Rotating before bounding: a compass model on an open chain of five sites

Each site has a spin ½ with Pauli matrices X, Y, Z, and a string is a product of these. Enclose the lowest eigenvalue E₀ of
  H = X₁X₂ + Y₂Y₃ + Z₃Z₄ + X₄X₅

Bounds, including intermediate ones, are rounded outwards (lower ones down, upper ones up). Percentages come from the rounded numbers as printed.

A sum Σ aP of mutually anticommuting strings squares to Σ a², so it is at least −√(Σ a²). Splitting the terms into such groups,
  X₁X₂ + Y₂Y₃ ≥ −√(1 + 1) = −√2
  Z₃Z₄ + X₄X₅ ≥ −√(1 + 1) = −√2
and E₀ ≥ −2√2 ≥ −2.8285.

A unitary U = exp(iθG/2) keeps the spectrum but changes this bound, so G and θ can be chosen to improve it. A string P that anticommutes with G becomes U†PU = cP + i·sPG, where c = cos θ and s = sin θ. G = Y₂X₃Z₄ with c = 0.6, s = −0.8 sends
  X₁X₂ → 0.6X₁X₂ + 0.8X₁Z₂X₃Z₄, Y₂Y₃ → 0.6Y₂Y₃ − 0.8Z₃Z₄, Z₃Z₄ → 0.6Z₃Z₄ + 0.8Y₂Y₃, X₄X₅ → 0.6X₄X₅ − 0.8Y₂X₃Y₄X₅
and gives H′ = 0.6X₁X₂ + 0.8X₁Z₂X₃Z₄ + 1.4Y₂Y₃ − 0.2Z₃Z₄ + 0.6X₄X₅ − 0.8Y₂X₃Y₄X₅.

Grouping again,
  0.6X₁X₂ + 1.4Y₂Y₃ − 0.8Y₂X₃Y₄X₅ ≥ −1.721
  0.8X₁Z₂X₃Z₄ − 0.2Z₃Z₄ + 0.6X₄X₅ ≥ −1.02
so E₀ ≥ −2.741.

For an upper bound, use the original H and take these blocks side by side (unnormalized, with Z = 1 on ↑):
  |↑⟩ + |↓⟩ on site 1, with ⟨X₁⟩ = 1
  2|↑↑↑⟩ − 4|↑↑↓⟩ + |↑↓↑⟩ − |↑↓↓⟩ − 2|↓↑↑⟩ + 4|↓↑↓⟩ + |↓↓↑⟩ − |↓↓↓⟩ on sites 2, 3 and 4, with ⟨X₂⟩ = ⟨X₄⟩ = −9/11, ⟨Y₂Y₃⟩ = ⟨Z₃Z₄⟩ = −6/11
  |↑⟩ + |↓⟩ on site 5, with ⟨X₅⟩ = 1
A term's mean is the product of its parts' means in the blocks. This gives ⟨H⟩ = −9/11 − 6/11 − 6/11 − 9/11 = −30/11 ≤ −2.7272.

Hence −2.741 ≤ E₀ ≤ −2.7272, a gap of 0.51% of the trial energy's depth below the spectrum's mean (at 0). Numerically (uncertified) E₀ ≈ −2.7321, so the lower bound has 64% of the slack.